# Bounds from the two-particle reduced Hamiltonian: 5 electrons in 6 orbitals of the radical [CH2]N=NC(C)=O with its N2–N3 bond stretched to 2.00 Å

The radical C₃H₅N₂O (SMILES [CH2]N=NC(C)=O, with its heavy atoms numbered from the left), with its N2–N3 bond stretched from 1.25 to 2.00 Å. Bond lengths in Å: C1–N2 1.26; C1–H8 1.08. We keep 5 electrons in 6 localized ROHF/6-31G* orbitals of the doublet, and freeze the other 40. Filled in the mean field: 1 = σ(C1–H8), 2 = π(C1–N2). Half filled: 3 = p(N2). Empty: 4 = p(N3), 5 = π*(C1–N2), 6 = σ*(C1–H8). Only the repulsion integrals that round to at least 20 millihartree in size are kept, and the mean field of the others is included in h.

H = Σ h_pq E_pq + ½ Σ (pq|rs) (E_pq E_rs − δ_qr E_ps), where E_pq = a†_p↑ a_q↑ + a†_p↓ a_q↓. It is defined by these rounded integrals, in units of 10 millihartree, with h_pq = h_qp and (pq|rs) = (qp|rs) = (rs|pq). Any others are zero.
h11 = −249, h22 = −220, h33 = −202, h44 = −96, h55 = −193, h66 = −154, h13 = 5, h14 = −2, h16 = −20, h25 = −1, h34 = −20, h36 = −1, h46 = 1
(11|11) = 69, (11|22) = 37, (11|33) = 31, (11|44) = 17, (11|55) = 43, (11|66) = 64, (22|22) = 51, (22|33) = 48, (22|44) = 26, (22|55) = 51, (22|66) = 37, (33|33) = 60, (33|44) = 32, (33|55) = 46, (33|66) = 31, (44|44) = 69, (44|55) = 25, (44|66) = 17, (55|55) = 54, (55|66) = 42, (66|66) = 64
(12|12) = 2, (13|13) = 2, (15|15) = 3, (16|16) = 15, (23|23) = 2, (25|25) = 15, (34|34) = 4, (35|35) = 2, (36|36) = 2, (56|56) = 2
(11|13) = 6, (11|14) = 2, (11|16) = 2, (11|25) = 10, (11|34) = 4, (11|36) = −3, (22|13) = −3, (22|16) = 7, (22|25) = −5, (22|34) = 6, (22|36) = 3, (33|13) = −5, (33|16) = 3, (33|25) = −13, (33|34) = 8, (33|36) = 5, (33|46) = 2, (44|13) = −2, (44|16) = 2, (44|25) = −6, (44|34) = −7, (44|36) = 2, (55|13) = −2, (55|16) = 9, (55|34) = 6, (55|36) = 3, (66|13) = 5, (66|14) = 2, (66|25) = 9, (66|34) = 4, (66|36) = −4
(12|15) = 2, (12|56) = 2, (13|16) = −2, (13|25) = 3, (13|36) = −2, (15|56) = 2, (16|25) = 4, (16|36) = 3, (23|35) = −2, (25|34) = −2, (25|36) = −3

Proved bounds are rounded outwards, and the gaps between them come from the printed numbers. Means, estimates and other approximate numbers below are rounded one at a time, so a list of them can miss its exact total in the last digit, and one that shows as zero may just be small. The bounds and gains that are used to compare choices come from unrounded coefficients, so a proof with rounded ones can differ from them. Choices that are combined are tuned again together, so their gains do not simply add.

The aim is to bound the lowest energy E of 5 electrons from below, with a proof that diagonalizes only a two-particle matrix.

## A trial state

H is small enough to diagonalize numerically, so we use the ground state and its energy to choose a short trial state, allowing up to nine configurations and 36 determinants in all. For an upper bound, mix these configurations, where |2↑↓0↑0⟩ means a†_1↑ a†_1↓ a†_2↑ a†_3↓ a†_5↑ acting on the vacuum, and so on:
φ1 = |22↑000⟩
φ2 = |20↑020⟩
φ3 = |02↑002⟩
φ4 = |2↑↑0↓0⟩ − 2|2↑↓0↑0⟩ + |2↓↑0↑0⟩
φ5 = |↑↑↑0↓↓⟩ − 2|↑↓↑0↑↓⟩ + |↑↓↑0↓↑⟩ + |↓↑↑0↑↓⟩ − 2|↓↑↑0↓↑⟩ + |↓↓↑0↑↑⟩
φ6 = |↑↑20↓0⟩ − |↑↓20↑0⟩
φ7 = |↑2↑00↓⟩ − 2|↑2↓00↑⟩ + |↓2↑00↑⟩
φ8 = |00↑022⟩
φ9 = |↑20002⟩
The determinant |22↑000⟩ has the energy −2·249 − 2·220 − 202 + 69 + 51 + 4·37 + 2·31 + 2·48 − 2·2 − 2 − 2 = −722. By the Slater–Condon rules, the lower triangle of ⟨φi|H + 722|φj⟩ is
φ1: 0
φ2: 15, 75
φ3: 15, 0, 189
φ4: 6, −6, 0, 150
φ5: 24, 12, 12, −6, 1728
φ6: −6, −6, 0, 0, −15, 207
φ7: 6, 0, −6, −12, −6, −18, 486
φ8: 0, 15, 15, 0, 24, 0, 0, 258
φ9: −3, 0, 6, 0, 9, 0, −6, 0, 173
Take ψ = 100 φ1 − 19 φ2 − 8 φ3 − 4 φ4 − φ5 + 2 φ6 − φ7 + 2 φ8 + 2 φ9. Then ⟨ψ|H + 722|ψ⟩ = −50911 and ⟨ψ|ψ⟩ = 10555, so E ≤ −722 − 50911/10555 ≤ −726.82.

## Putting every pair in the lowest pair state

Each of N particles belongs to N − 1 pairs, so H is the sum over all pairs of M/(N − 1), where M = h(1) + h(2) + (N − 1) v(1, 2) is Coleman's reduced Hamiltonian for two particles, and v is the repulsion. If M's lowest eigenvalue is m, then M − m is a sum of projectors on pair states, each of which contributes the square of an operator that removes a pair. There are N(N − 1)/2 pairs, so E ≥ N m/2.

Write s12 for the singlet pair state of orbitals 1 and 2, t12 for their triplets, and so on. The diagonal of M is 2 h_pp + (N − 1)(pp|pp) for s_pp, and h_pp + h_qq + (N − 1)((pp|qq) ± (pq|pq)) for s_pq and t_pq. All eigenvalues below include the off-diagonal elements too, and were bounded in exact arithmetic.

With N = 5 electrons, the diagonal is
s11 −222, s12 −313, s13 −319, s14 −277, s15 −258, s16 −87, s22 −236, s23 −222, s24 −212, s25 −149, s26 −226, s33 −164, s34 −154, s35 −203, s36 −224, s44 84, s45 −189, s46 −182, s55 −170, s56 −171, s66 −52
t12 −329, t13 −335, t14 −277, t15 −282, t16 −207, t23 −238, t24 −212, t25 −269, t26 −226, t34 −186, t35 −219, t36 −240, t45 −189, t46 −182, t56 −187
Its lowest singlet and triplet eigenvalues are at least −341.62 and −346.76, so E ≥ −2.5·346.76 = −866.9.

The same can be done with the 7 holes. The completely filled state has the energy 229. Holes repel each other as electrons do, and their one-particle matrix is minus the Fock matrix of that state, h′_pq = −h_pq − Σ_r (2 (pq|rr) − (pr|rq)):
h′11 = −182, h′22 = −210, h′33 = −222, h′44 = −203, h′55 = −253, h′66 = −273, h′13 = 1, h′14 = −4, h′16 = −24, h′25 = 6, h′34 = −21, h′36 = −12, h′46 = −5

With N = 7 holes, the diagonal is
s11 50, s12 −158, s13 −206, s14 −283, s15 −159, s16 19, s22 −114, s23 −132, s24 −257, s25 −67, s26 −261, s33 −84, s34 −209, s35 −187, s36 −297, s44 8, s45 −306, s46 −374, s55 −182, s56 −262, s66 −162
t12 −182, t13 −230, t14 −283, t15 −195, t16 −161, t23 −156, t24 −257, t25 −247, t26 −261, t34 −257, t35 −211, t36 −321, t45 −306, t46 −374, t56 −286
Its lowest singlet and triplet eigenvalues are at least −376.2 and −376.03, so E ≥ 229 − 3.5·376.2 = −1087.7.

Electrons do better, so go on with electrons. The bound is still about 140.1 below the upper bound.

## Limits on how the pairs can be distributed

From now on let s12 and t12 also stand for the mean numbers of electron pairs in those states, and n1 for the mean number of electrons in orbital 1. Counting pairs gives 4 n1 = 2 s11 + Σ_q (s1q + t1q), over q ≠ 1. The bound lets all 10 pairs sit in one state, which fermions can't do. None of these quantities can be negative:
- 4 − Σ s, summed over all singlet states, which is half the excess of the total spin squared over its least value.
- 1 − n_p + s_pp, 2 − n_p − n_q + 2 s_pq and 6 − 3 n_p − 3 n_q + 2 t_pq, from squaring the operators that add a pair of electrons (the Q condition).
- n_p − 2 s_pp, n_p + s_pq − t_pq and 3 n_p − 3 s_pq − t_pq, from squaring the operators that flip a spin in p, or move a particle from p to q without or with a spin matrix (the G condition).
Subtracting any positive multiples of them from H only lowers it, and changes only the diagonal of M and a constant. Subtracting x s_pq or x t_pq lowers that element by 4x, and subtracting x n_p lowers each element by x for each of its particles in p.

Optimizing all 103 quantities together shows that they could raise the bound to about −796.35 (computed, not proved), and we look for a short proof that comes close to that. We add a few quantities at a time, and stop when the rest would close little of the gap to the upper bound.

## Round 1

The bound so far would be reached by about these numbers of pairs, after sharing out any under 0.1 among the rest:
t12 = 8.09, t15 = 1.91
They imply n ≈ (2.50, 2.02, 0.00, 0.00, 0.48, 0.00), against (1.98, 1.92, 1.00, 0.00, 0.08, 0.02) in ψ. That puts more than two electrons in orbitals 1 and 2. By itself a quantity can help only if it is negative for these numbers, and it can be used most heavily if it is nearly zero in ψ. Each table has a selection of the quantities not yet subtracted. Of those that are clearly negative, it has up to seven that are most negative compared with their effect on M, and any with Σ s. Of those that are clearly positive, it has the one that is smallest in ψ. The last column is what each quantity would add alone, with the best multiples (computed, not proved).

| quantity | for these numbers | in ψ | gain |
| --- | --- | --- | --- |
| 4 − Σ s | 4.00 | 0.00 | 0.0 |
| 1 − n1 + s11 | −1.50 | 0.01 | 21.3 |
| 1 − n2 + s22 | −1.02 | 0.03 | 9.2 |
| 2 − n1 − n2 + 2 s12 | −2.52 | 0.00 | 2.1 |
| n1 + s12 − t12 | −5.59 | 0.08 | 4.5 |
| n2 + s12 − t12 | −6.07 | 0.02 | 5.0 |
| 6 − 3 n1 − 3 n3 + 2 t13 | −1.50 | 0.02 | 3.3 |
| n5 + s15 − t15 | −1.43 | 0.00 | 3.5 |

Optimizing these together, and leaving out those that add little, leads us to subtract
7(4 − Σ s) + 29.5(1 − n1 + s11) + 5.3(n2 + s12 − t12)

This leaves the constant 57.5 to pay, and the diagonal of M becomes
s11 −253, s12 −282, s13 −261.5, s14 −219.5, s15 −200.5, s16 −29.5, s22 −218.6, s23 −199.3, s24 −189.3, s25 −126.3, s26 −203.3, s33 −136, s34 −126, s35 −175, s36 −196, s44 112, s45 −161, s46 −154, s55 −142, s56 −143, s66 −24
t12 −283.6, t13 −305.5, t14 −247.5, t15 −252.5, t16 −177.5, t23 −243.3, t24 −217.3, t25 −274.3, t26 −231.3, t34 −186, t35 −219, t36 −240, t45 −189, t46 −182, t56 −187
Its lowest singlet and triplet eigenvalues are at least −305.97 and −306.01, so E ≥ −2.5·306.01 − 57.5 = −822.525.

## Round 2

The bound so far would be reached by about these numbers of pairs, after sharing out any under 0.1 among the rest:
s11 = 2, s13 = 1.92, t13 = 6.08
They imply n ≈ (3.00, 0.00, 2.00, 0.00, 0.00, 0.00).

| quantity | for these numbers | in ψ | gain |
| --- | --- | --- | --- |
| 1 − n3 + s33 | −1.00 | 0.00 | 2.9 |
| 6 − 3 n1 − 3 n2 + 2 t12 | −3.00 | 0.00 | 7.8 |
| n3 + s13 − t13 | −2.16 | 0.01 | 4.7 |
| 3 n3 − 3 s13 − t13 | −5.84 | 0.02 | 8.8 |
| 6 − 3 n1 − 3 n4 + 2 t14 | −3.00 | 0.05 | 17.1 |
| 6 − 3 n1 − 3 n5 + 2 t15 | −3.00 | 0.04 | 6.3 |
| 6 − 3 n1 − 3 n6 + 2 t16 | −3.00 | 0.00 | 17.5 |
| 2 − n2 − n5 + 2 s25 | 2.00 | 0.00 | 0.0 |

Optimizing these together with the ones subtracted earlier, and leaving out those that add little, leads us to subtract, in all,
32.9(1 − n1 + s11) + (n2 + s12 − t12) + 2.2(3 n3 − 3 s13 − t13) + 9.7(6 − 3 n1 − 3 n6 + 2 t16)

This leaves the constant 91.1 to pay, and the diagonal of M becomes
s11 −229.6, s12 −256, s13 −237.2, s14 −215, s15 −196, s16 4.1, s22 −238, s23 −229.6, s24 −213, s25 −150, s26 −197.9, s33 −177.2, s34 −160.6, s35 −209.6, s36 −201.5, s44 84, s45 −189, s46 −152.9, s55 −170, s56 −141.9, s66 6.2
t12 −264, t13 −270.8, t14 −215, t15 −220, t16 −193.5, t23 −245.6, t24 −213, t25 −270, t26 −197.9, t34 −192.6, t35 −225.6, t36 −217.5, t45 −189, t46 −152.9, t56 −157.9
Its lowest singlet and triplet eigenvalues are at least −284.86 and −284.81, so E ≥ −2.5·284.86 − 91.1 = −803.25.

## Where the slack is

As we saw, all the quantities together give about −796.35. They only change the diagonal of M. The full D, Q and G conditions, whose squares also mix different orbitals, would give about −728.27 with the same limit on the spin (both computed, not proved).

The lower bound is at most 76.43 below the upper bound. Evaluating each nonnegative part in ψ shows where that slack lies.

| part | slack |
| --- | --- |
| 32.9(1 − n1 + s11) | 0.21 |
| (n2 + s12 − t12) | 0.02 |
| 2.2(3 n3 − 3 s13 − t13) | 0.05 |
| 9.7(6 − 3 n1 − 3 n6 + 2 t16) | 0.04 |
| the pairs above the lowest eigenvalue of M | 76.11 |

## Result

So −803.25 ≤ E ≤ −726.82 is proved for this Hamiltonian. The window is 76.43 wide (about 764 millihartree). Diagonalizing in floating point gives E ≈ −727.20, which isn't part of the proof.

# The same method for 5 electrons in 6 orbitals of the radical [CH2]N=NC(C)=O with its N2–N3 bond stretched to 2.35 Å

The radical C₃H₅N₂O (SMILES [CH2]N=NC(C)=O, with its heavy atoms numbered from the left), with its N2–N3 bond stretched from 1.25 to 2.35 Å. Bond lengths in Å: C1–N2 1.26; C1–H8 1.08. We keep 5 electrons in 6 localized ROHF/6-31G* orbitals of the doublet, and freeze the other 40. Filled in the mean field: 1 = σ(C1–H8), 2 = π(C1–N2). Half filled: 3 = p(N2). Empty: 4 = p(N3), 5 = π*(C1–N2), 6 = σ*(C1–H8). Only the repulsion integrals that round to at least 20 millihartree in size are kept, and the mean field of the others is included in h.

H = Σ h_pq E_pq + ½ Σ (pq|rs) (E_pq E_rs − δ_qr E_ps), where E_pq = a†_p↑ a_q↑ + a†_p↓ a_q↓. It is defined by these rounded integrals, in units of 10 millihartree, with h_pq = h_qp and (pq|rs) = (qp|rs) = (rs|pq). Any others are zero.
h11 = −248, h22 = −218, h33 = −202, h44 = −80, h55 = −192, h66 = −153, h13 = 5, h16 = −20, h25 = −1, h34 = 14, h46 = −1
(11|11) = 69, (11|22) = 38, (11|33) = 31, (11|44) = 14, (11|55) = 42, (11|66) = 64, (22|22) = 51, (22|33) = 48, (22|44) = 20, (22|55) = 51, (22|66) = 37, (33|33) = 62, (33|44) = 25, (33|55) = 47, (33|66) = 32, (44|44) = 72, (44|55) = 20, (44|66) = 14, (55|55) = 54, (55|66) = 42, (66|66) = 64
(12|12) = 2, (13|13) = 2, (15|15) = 3, (16|16) = 15, (23|23) = 2, (25|25) = 15, (34|34) = 2, (35|35) = 2, (36|36) = 2, (56|56) = 2
(11|13) = 6, (11|16) = 2, (11|25) = 10, (11|34) = −3, (11|36) = −4, (22|13) = −3, (22|16) = 7, (22|25) = −4, (22|34) = −4, (22|36) = 3, (33|13) = −6, (33|16) = 3, (33|25) = −13, (33|34) = −6, (33|36) = 6, (44|13) = −2, (44|25) = −4, (44|34) = 5, (44|36) = 2, (55|13) = −2, (55|16) = 9, (55|25) = −2, (55|34) = −4, (55|36) = 3, (66|13) = 5, (66|25) = 9, (66|34) = −3, (66|36) = −4
(12|15) = 2, (12|56) = 2, (13|16) = −2, (13|25) = 3, (13|36) = −2, (15|56) = 2, (16|25) = 4, (16|36) = 3, (23|35) = −2, (25|34) = 2, (25|36) = −3

The aim is to bound the lowest energy E of 5 electrons from below, with a proof that diagonalizes only a two-particle matrix.

## A trial state

H is small enough to diagonalize numerically, so we use the ground state and its energy to choose a short trial state, allowing up to nine configurations and 36 determinants in all. For an upper bound, mix these configurations, where |2↑↓0↑0⟩ means a†_1↑ a†_1↓ a†_2↑ a†_3↓ a†_5↑ acting on the vacuum, and so on:
φ1 = |22↑000⟩
φ2 = |20↑020⟩
φ3 = |02↑002⟩
φ4 = |2↑↑0↓0⟩ − 2|2↑↓0↑0⟩ + |2↓↑0↑0⟩
φ5 = |↑↑↑0↓↓⟩ − 2|↑↓↑0↑↓⟩ + |↑↓↑0↓↑⟩ + |↓↑↑0↑↓⟩ − 2|↓↑↑0↓↑⟩ + |↓↓↑0↑↑⟩
φ6 = |↑2↑00↓⟩ − 2|↑2↓00↑⟩ + |↓2↑00↑⟩
φ7 = |↑↑20↓0⟩ − |↑↓20↑0⟩
φ8 = |00↑022⟩
φ9 = |↑20002⟩
The determinant |22↑000⟩ has the energy −2·248 − 2·218 − 202 + 69 + 51 + 4·38 + 2·31 + 2·48 − 2·2 − 2 − 2 = −712. By the Slater–Condon rules, the lower triangle of ⟨φi|H + 712|φj⟩ is
φ1: 0
φ2: 15, 67
φ3: 15, 0, 187
φ4: 6, −6, 0, 126
φ5: 24, 12, 12, −6, 1692
φ6: 6, 0, −6, −12, −6, 480
φ7: −6, −6, 0, 0, −18, −18, 203
φ8: 0, 15, 15, 0, 24, 0, 0, 256
φ9: −3, 0, 6, 0, 9, −6, 0, 0, 172
Take ψ = 100 φ1 − 21 φ2 − 8 φ3 − 5 φ4 − φ5 − φ6 + 2 φ7 + 2 φ8 + 2 φ9. Then ⟨ψ|H + 712|ψ⟩ = −55483 and ⟨ψ|ψ⟩ = 10689, so E ≤ −712 − 55483/10689 ≤ −717.19.

## Putting every pair in the lowest pair state

All eigenvalues below include the off-diagonal elements too, and were bounded in exact arithmetic.

With N = 5 electrons, the diagonal is
s11 −220, s12 −306, s13 −318, s14 −272, s15 −260, s16 −85, s22 −232, s23 −220, s24 −218, s25 −146, s26 −223, s33 −156, s34 −174, s35 −198, s36 −219, s44 128, s45 −192, s46 −177, s55 −168, s56 −169, s66 −50
t12 −322, t13 −334, t14 −272, t15 −284, t16 −205, t23 −236, t24 −218, t25 −266, t26 −223, t34 −190, t35 −214, t36 −235, t45 −192, t46 −177, t56 −185
Its lowest singlet and triplet eigenvalues are at least −339.02 and −341.68, so E ≥ −2.5·341.68 = −854.2.

The same can be done with the 7 holes. The completely filled state has the energy 192. Holes repel each other as electrons do, and their one-particle matrix is minus the Fock matrix of that state, h′_pq = −h_pq − Σ_r (2 (pq|rr) − (pr|rq)):
h′11 = −177, h′22 = −202, h′33 = −216, h′44 = −176, h′55 = −244, h′66 = −270, h′13 = 2, h′16 = −20, h′25 = 3, h′34 = 15, h′36 = −12, h′46 = 1

With N = 7 holes, the diagonal is
s11 60, s12 −139, s13 −195, s14 −269, s15 −151, s16 27, s22 −98, s23 −118, s24 −258, s25 −50, s26 −250, s33 −60, s34 −230, s35 −166, s36 −282, s44 80, s45 −300, s46 −362, s55 −164, s56 −250, s66 −156
t12 −163, t13 −219, t14 −269, t15 −187, t16 −153, t23 −142, t24 −258, t25 −230, t26 −250, t34 −254, t35 −190, t36 −306, t45 −300, t46 −362, t56 −274
Its lowest singlet and triplet eigenvalues are at least −366.29 and −366.31, so E ≥ 192 − 3.5·366.31 = −1090.085.

Electrons do better, so go on with electrons. The bound is still about 137.0 below the upper bound.

## Limits on how the pairs can be distributed

From now on let s12 and t12 also stand for the mean numbers of electron pairs in those states, and n1 for the mean number of electrons in orbital 1. Counting pairs gives 4 n1 = 2 s11 + Σ_q (s1q + t1q), over q ≠ 1. None of these quantities can be negative:
- 4 − Σ s, summed over all singlet states, which is half the excess of the total spin squared over its least value.
- 1 − n_p + s_pp, 2 − n_p − n_q + 2 s_pq and 6 − 3 n_p − 3 n_q + 2 t_pq, from squaring the operators that add a pair of electrons (the Q condition).
- n_p − 2 s_pp, n_p + s_pq − t_pq and 3 n_p − 3 s_pq − t_pq, from squaring the operators that flip a spin in p, or move a particle from p to q without or with a spin matrix (the G condition).
Subtracting x s_pq or x t_pq lowers that element by 4x, and subtracting x n_p lowers each element by x for each of its particles in p.

Optimizing all 103 quantities together shows that they could raise the bound to about −787.91 (computed, not proved), and we look for a short proof that comes close to that.

## Round 1

The bound so far would be reached by about these numbers of pairs, after sharing out any under 0.1 among the rest:
t12 = 7.68, t15 = 2.32
They imply n ≈ (2.50, 1.92, 0.00, 0.00, 0.58, 0.00), against (1.98, 1.90, 1.00, 0.00, 0.10, 0.02) in ψ. That puts more than two electrons in orbital 1. The last column is what each quantity would add alone, with the best multiples (computed, not proved).

| quantity | for these numbers | in ψ | gain |
| --- | --- | --- | --- |
| 4 − Σ s | 4.00 | 0.00 | 0.0 |
| 1 − n1 + s11 | −1.50 | 0.01 | 10.5 |
| 1 − n2 + s22 | −0.92 | 0.04 | 3.1 |
| 2 − n1 − n2 + 2 s12 | −2.42 | 0.00 | 1.9 |
| n1 + s12 − t12 | −5.18 | 0.10 | 4.0 |
| n2 + s12 − t12 | −5.76 | 0.01 | 4.4 |
| 6 − 3 n1 − 3 n3 + 2 t13 | −1.50 | 0.02 | 2.1 |
| n5 + s15 − t15 | −1.74 | 0.00 | 3.3 |

Optimizing these together, and leaving out those that add little, leads us to subtract
10.8(4 − Σ s) + 40.7(1 − n1 + s11) + 6.6(2 − n1 − n2 + 2 s12) + 4.7(n5 + s15 − t15)

This leaves the constant 97.1 to pay, and the diagonal of M becomes
s11 −245, s12 −261.7, s13 −227.5, s14 −181.5, s15 −193, s16 5.5, s22 −175.6, s23 −170.2, s24 −168.2, s25 −100.9, s26 −173.2, s33 −112.8, s34 −130.8, s35 −159.5, s36 −175.8, s44 171.2, s45 −153.5, s46 −133.8, s55 −134.2, s56 −130.5, s66 −6.8
t12 −268.1, t13 −286.7, t14 −224.7, t15 −222.6, t16 −157.7, t23 −229.4, t24 −211.4, t25 −264.1, t26 −216.4, t34 −190, t35 −218.7, t36 −235, t45 −196.7, t46 −177, t56 −189.7
Its lowest singlet and triplet eigenvalues are at least −287.2 and −287.3, so E ≥ −2.5·287.3 − 97.1 = −815.35.

## Round 2

The bound so far would be reached by about these numbers of pairs, after sharing out any under 0.1 among the rest:
s11 = 1.98, s12 = 0.77, s13 = 1.01, s15 = 0.2, t12 = 1.45, t13 = 4.24, t15 = 0.35
They imply n ≈ (3.00, 0.56, 1.31, 0.00, 0.14, 0.00).

| quantity | for these numbers | in ψ | gain |
| --- | --- | --- | --- |
| 6 − 3 n1 − 3 n2 + 2 t12 | −1.75 | 0.00 | 0.5 |
| 3 n2 − 3 s12 − t12 | −2.10 | 0.04 | 11.6 |
| n3 + s13 − t13 | −1.92 | 0.01 | 1.4 |
| 3 n3 − 3 s13 − t13 | −3.33 | 0.02 | 6.2 |
| 6 − 3 n1 − 3 n4 + 2 t14 | −2.99 | 0.05 | 16.6 |
| 6 − 3 n1 − 3 n5 + 2 t15 | −2.70 | 0.04 | 11.0 |
| 6 − 3 n1 − 3 n6 + 2 t16 | −2.99 | 0.00 | 17.0 |
| 2 − n2 − n5 + 2 s25 | 1.31 | 0.00 | 0.0 |

Optimizing these together with the ones subtracted earlier, and leaving out those that add little, leads us to subtract, in all,
22.1(1 − n1 + s11) + 9.7(2 − n1 − n2 + 2 s12) + 8.6(3 n2 − 3 s12 − t12) + 3.8(3 n3 − 3 s13 − t13)

This leaves the constant 41.5 to pay, and the diagonal of M becomes
s11 −244.8, s12 −264.7, s13 −252, s14 −240.2, s15 −228.2, s16 −53.2, s22 −264.2, s23 −247.5, s24 −234.1, s25 −162.1, s26 −239.1, s33 −178.8, s34 −185.4, s35 −209.4, s36 −230.4, s44 128, s45 −192, s46 −177, s55 −168, s56 −169, s66 −50
t12 −271.9, t13 −298.4, t14 −240.2, t15 −252.2, t16 −173.2, t23 −263.5, t24 −234.1, t25 −282.1, t26 −239.1, t34 −201.4, t35 −225.4, t36 −246.4, t45 −192, t46 −177, t56 −185
Its lowest singlet and triplet eigenvalues are at least −300.78 and −300.79, so E ≥ −2.5·300.79 − 41.5 = −793.475.

## Where the slack is

As we saw, all the quantities together give about −787.91. They only change the diagonal of M. The full D, Q and G conditions, whose squares also mix different orbitals, would give about −718.52 with the same limit on the spin (both computed, not proved).

The lower bound is at most 76.29 below the upper bound.

| part | slack |
| --- | --- |
| 22.1(1 − n1 + s11) | 0.14 |
| 9.7(2 − n1 − n2 + 2 s12) | 0.03 |
| 8.6(3 n2 − 3 s12 − t12) | 0.35 |
| 3.8(3 n3 − 3 s13 − t13) | 0.09 |
| the pairs above the lowest eigenvalue of M | 75.68 |

## Result

So, rounding outwards, −793.48 ≤ E ≤ −717.19 is proved for this Hamiltonian. The window is 76.29 wide (about 763 millihartree). Diagonalizing in floating point gives E ≈ −717.49, which isn't part of the proof.

# The same method for 5 electrons in 6 orbitals of the radical [CH2]N=NC(C)=O with its N2–N3 bond stretched to 2.85 Å

The radical C₃H₅N₂O (SMILES [CH2]N=NC(C)=O, with its heavy atoms numbered from the left), with its N2–N3 bond stretched from 1.25 to 2.85 Å. Bond lengths in Å: C1–N2 1.26; C1–H8 1.08. We keep 5 electrons in 6 localized ROHF/6-31G* orbitals of the doublet, and freeze the other 40. Filled in the mean field: 1 = σ(C1–H8), 2 = π(C1–N2). Half filled: 3 = p(N2). Empty: 4 = p(N3), 5 = π*(C1–N2), 6 = σ*(C1–H8).

H = Σ h_pq E_pq + ½ Σ (pq|rs) (E_pq E_rs − δ_qr E_ps), where E_pq = a†_p↑ a_q↑ + a†_p↓ a_q↓. It is defined by these rounded integrals, in units of 10 millihartree, with h_pq = h_qp and (pq|rs) = (qp|rs) = (rs|pq). Any others are zero.
h11 = −248, h22 = −217, h33 = −202, h44 = −66, h55 = −191, h66 = −152, h13 = 5, h16 = −19, h25 = −1, h34 = 6
(11|11) = 69, (11|22) = 38, (11|33) = 32, (11|44) = 12, (11|55) = 42, (11|66) = 64, (22|22) = 51, (22|33) = 48, (22|44) = 16, (22|55) = 51, (22|66) = 38, (33|33) = 64, (33|44) = 19, (33|55) = 48, (33|66) = 32, (44|44) = 73, (44|55) = 16, (44|66) = 12, (55|55) = 54, (55|66) = 42, (66|66) = 64
(12|12) = 2, (13|13) = 2, (15|15) = 3, (16|16) = 15, (23|23) = 2, (25|25) = 15, (26|26) = 1, (35|35) = 2, (36|36) = 2, (56|56) = 2
(11|13) = 6, (11|16) = 2, (11|25) = 10, (11|34) = −1, (11|36) = −4, (22|13) = −3, (22|16) = 7, (22|25) = −4, (22|34) = −2, (22|36) = 3, (33|13) = −6, (33|16) = 3, (33|25) = −13, (33|34) = −3, (33|36) = 6, (33|46) = −1, (44|13) = −1, (44|16) = 1, (44|25) = −3, (44|34) = 2, (44|36) = 1, (55|13) = −2, (55|16) = 9, (55|25) = −2, (55|34) = −2, (55|36) = 3, (66|13) = 5, (66|25) = 9, (66|34) = −1, (66|36) = −4
(12|15) = 2, (12|26) = 1, (12|56) = 2, (13|16) = −2, (13|25) = 3, (13|36) = −2, (15|26) = 1, (15|56) = 2, (16|25) = 4, (16|36) = 3, (23|35) = −2, (25|34) = 1, (25|36) = −3, (26|56) = 1

The aim is to bound the lowest energy E of 5 electrons from below, with a proof that diagonalizes only a two-particle matrix.

## A trial state

H is small enough to diagonalize numerically, so we use the ground state and its energy to choose a short trial state, allowing up to nine configurations and 36 determinants in all. For an upper bound, mix these configurations, where |2↑↓0↑0⟩ means a†_1↑ a†_1↓ a†_2↑ a†_3↓ a†_5↑ acting on the vacuum, and so on:
φ1 = |22↑000⟩
φ2 = |20↑020⟩
φ3 = |02↑002⟩
φ4 = |2↑↑0↓0⟩ − 2|2↑↓0↑0⟩ + |2↓↑0↑0⟩
φ5 = |↑↑↑0↓↓⟩ − 2|↑↓↑0↑↓⟩ + |↑↓↑0↓↑⟩ + |↓↑↑0↑↓⟩ − 2|↓↑↑0↓↑⟩ + |↓↓↑0↑↑⟩
φ6 = |↑2↑00↓⟩ − 2|↑2↓00↑⟩ + |↓2↑00↑⟩
φ7 = |↑↑20↓0⟩ − |↑↓20↑0⟩
φ8 = |00↑022⟩
φ9 = |↑20002⟩
The determinant |22↑000⟩ has the energy −2·248 − 2·217 − 202 + 69 + 51 + 4·38 + 2·32 + 2·48 − 2·2 − 2 − 2 = −708. By the Slater–Condon rules, the lower triangle of ⟨φi|H + 708|φj⟩ is
φ1: 0
φ2: 15, 69
φ3: 15, 0, 189
φ4: 6, −6, 0, 132
φ5: 24, 12, 12, −6, 1704
φ6: 6, 0, −6, −12, −6, 486
φ7: −6, −6, 0, 0, −18, −18, 211
φ8: 0, 15, 15, 0, 24, 0, 0, 258
φ9: −3, 0, 6, 0, 9, −6, 0, 0, 174
Take ψ = 100 φ1 − 21 φ2 − 8 φ3 − 5 φ4 − φ5 − φ6 + 2 φ7 + 2 φ8 + 2 φ9. Then ⟨ψ|H + 708|ψ⟩ = −54257 and ⟨ψ|ψ⟩ = 10689, so E ≤ −708 − 54257/10689 ≤ −713.07.

## Putting every pair in the lowest pair state

All eigenvalues below include the off-diagonal elements too, and were bounded in exact arithmetic.

With N = 5 electrons, the diagonal is
s11 −220, s12 −305, s13 −314, s14 −266, s15 −259, s16 −84, s22 −230, s23 −219, s24 −219, s25 −144, s26 −213, s33 −148, s34 −192, s35 −193, s36 −218, s44 160, s45 −193, s46 −170, s55 −166, s56 −167, s66 −48
t12 −321, t13 −330, t14 −266, t15 −283, t16 −204, t23 −235, t24 −219, t25 −264, t26 −221, t34 −192, t35 −209, t36 −234, t45 −193, t46 −170, t56 −183
Its lowest singlet and triplet eigenvalues are at least −335.92 and −340.28, so E ≥ −2.5·340.28 = −850.7.

The same can be done with the 7 holes. The completely filled state has the energy 171. Holes repel each other as electrons do, and their one-particle matrix is minus the Fock matrix of that state, h′_pq = −h_pq − Σ_r (2 (pq|rr) − (pr|rq)):
h′11 = −175, h′22 = −196, h′33 = −212, h′44 = −157, h′55 = −239, h′66 = −268, h′16 = −22, h′25 = 2, h′34 = 7, h′36 = −10, h′46 = 2

With N = 7 holes, the diagonal is
s11 64, s12 −131, s13 −183, s14 −260, s15 −144, s16 31, s22 −86, s23 −108, s24 −257, s25 −39, s26 −230, s33 −40, s34 −255, s35 −151, s36 −276, s44 124, s45 −300, s46 −353, s55 −154, s56 −243, s66 −152
t12 −155, t13 −207, t14 −260, t15 −180, t16 −149, t23 −132, t24 −257, t25 −219, t26 −242, t34 −255, t35 −175, t36 −300, t45 −300, t46 −353, t56 −267
Its lowest singlet and triplet eigenvalues are at least −356.04 and −355.95, so E ≥ 171 − 3.5·356.04 = −1075.14.

Electrons do better, so go on with electrons. The bound is still about 137.6 below the upper bound.

## Limits on how the pairs can be distributed

From now on let s12 and t12 also stand for the mean numbers of electron pairs in those states, and n1 for the mean number of electrons in orbital 1. Counting pairs gives 4 n1 = 2 s11 + Σ_q (s1q + t1q), over q ≠ 1. None of these quantities can be negative:
- 4 − Σ s, summed over all singlet states, which is half the excess of the total spin squared over its least value.
- 1 − n_p + s_pp, 2 − n_p − n_q + 2 s_pq and 6 − 3 n_p − 3 n_q + 2 t_pq, from squaring the operators that add a pair of electrons (the Q condition).
- n_p − 2 s_pp, n_p + s_pq − t_pq and 3 n_p − 3 s_pq − t_pq, from squaring the operators that flip a spin in p, or move a particle from p to q without or with a spin matrix (the G condition).
Subtracting x s_pq or x t_pq lowers that element by 4x, and subtracting x n_p lowers each element by x for each of its particles in p.

Optimizing all 103 quantities together shows that they could raise the bound to about −782.10 (computed, not proved), and we look for a short proof that comes close to that.

## Round 1

The bound so far would be reached by about these numbers of pairs, after sharing out any under 0.1 among the rest:
t12 = 7.62, t15 = 2.38
They imply n ≈ (2.50, 1.91, 0.00, 0.00, 0.60, 0.00), against (1.98, 1.90, 1.00, 0.00, 0.10, 0.02) in ψ. That puts more than two electrons in orbital 1. The last column is what each quantity would add alone, with the best multiples (computed, not proved).

| quantity | for these numbers | in ψ | gain |
| --- | --- | --- | --- |
| 4 − Σ s | 4.00 | 0.00 | 0.0 |
| 1 − n1 + s11 | −1.50 | 0.01 | 15.4 |
| 1 − n2 + s22 | −0.91 | 0.04 | 5.7 |
| 2 − n1 − n2 + 2 s12 | −2.41 | 0.00 | 1.8 |
| n1 + s12 − t12 | −5.12 | 0.10 | 3.7 |
| n2 + s12 − t12 | −5.72 | 0.01 | 4.2 |
| 6 − 3 n1 − 3 n3 + 2 t13 | −1.50 | 0.02 | 2.9 |
| n5 + s15 − t15 | −1.79 | 0.00 | 3.3 |

Optimizing these together, and leaving out those that add little, leads us to subtract
13.4(4 − Σ s) + 44.7(1 − n1 + s11) + 7.1(2 − n1 − n2 + 2 s12) + 8.7(n5 + s15 − t15)

This leaves the constant 112.5 to pay, and the diagonal of M becomes
s11 −241.6, s12 −249.3, s13 −208.6, s14 −160.6, s15 −197.1, s16 21.4, s22 −162.2, s23 −158.3, s24 −158.3, s25 −92, s26 −152.3, s33 −94.4, s34 −138.4, s35 −148.1, s36 −164.4, s44 213.6, s45 −148.1, s46 −116.4, s55 −129.8, s56 −122.1, s66 5.6
t12 −262.1, t13 −278.2, t14 −214.2, t15 −205.1, t16 −152.2, t23 −227.9, t24 −211.9, t25 −265.6, t26 −213.9, t34 −192, t35 −217.7, t36 −234, t45 −201.7, t46 −170, t56 −191.7
Its lowest singlet and triplet eigenvalues are at least −278.84 and −278.81, so E ≥ −2.5·278.84 − 112.5 = −809.6.

## Round 2

The bound so far would be reached by about these numbers of pairs, after sharing out any under 0.1 among the rest:
s11 = 1.97, s12 = 0.99, s13 = 0.69, s15 = 0.33, t12 = 3.01, t13 = 2.43, t15 = 0.58
They imply n ≈ (2.99, 1.00, 0.78, 0.00, 0.23, 0.00).

| quantity | for these numbers | in ψ | gain |
| --- | --- | --- | --- |
| 1 − n3 + s33 | 0.22 | 0.00 | 0.0 |
| n2 + s12 − t12 | −1.02 | 0.01 | 0.7 |
| 3 n2 − 3 s12 − t12 | −2.98 | 0.04 | 13.3 |
| n3 + s13 − t13 | −0.96 | 0.01 | 0.3 |
| 3 n3 − 3 s13 − t13 | −2.16 | 0.02 | 3.9 |
| 6 − 3 n1 − 3 n4 + 2 t14 | −2.98 | 0.05 | 16.1 |
| 6 − 3 n1 − 3 n5 + 2 t15 | −2.50 | 0.04 | 9.7 |
| 6 − 3 n1 − 3 n6 + 2 t16 | −2.98 | 0.00 | 16.6 |

Optimizing these together with the ones subtracted earlier, and leaving out those that add little, leads us to subtract, in all,
18.7(1 − n1 + s11) + 5.2(n2 + s12 − t12) + 5.7(3 n2 − 3 s12 − t12) + 4.6(3 n3 − 3 s13 − t13) + 2.2(n5 + s15 − t15)

This leaves the constant 18.7 to pay, and the diagonal of M becomes
s11 −257.4, s12 −261, s13 −253.9, s14 −247.3, s15 −251.3, s16 −65.3, s22 −274.6, s23 −255.1, s24 −241.3, s25 −168.5, s26 −235.3, s33 −175.6, s34 −205.8, s35 −209, s36 −231.8, s44 160, s45 −195.2, s46 −170, s55 −170.4, s56 −169.2, s66 −48
t12 −281, t13 −306.7, t14 −247.3, t15 −257.7, t16 −185.3, t23 −271.1, t24 −241.3, t25 −288.5, t26 −243.3, t34 −205.8, t35 −225, t36 −247.8, t45 −195.2, t46 −170, t56 −185.2
Its lowest singlet and triplet eigenvalues are at least −307.89 and −307.86, so E ≥ −2.5·307.89 − 18.7 = −788.425.

## Where the slack is

As we saw, all the quantities together give about −782.10. They only change the diagonal of M. The full D, Q and G conditions, whose squares also mix different orbitals, would give about −714.32 with the same limit on the spin (both computed, not proved).

The lower bound is at most 75.36 below the upper bound.

| part | slack |
| --- | --- |
| 18.7(1 − n1 + s11) | 0.12 |
| 5.2(n2 + s12 − t12) | 0.08 |
| 5.7(3 n2 − 3 s12 − t12) | 0.23 |
| 4.6(3 n3 − 3 s13 − t13) | 0.11 |
| 2.2(n5 + s15 − t15) | 0.00 |
| the pairs above the lowest eigenvalue of M | 74.81 |
| rounding of the total and of the rows above | 0.01 |

## Result

So, rounding outwards, −788.43 ≤ E ≤ −713.07 is proved for this Hamiltonian. The window is 75.36 wide (about 754 millihartree). Diagonalizing in floating point gives E ≈ −713.34, which isn't part of the proof.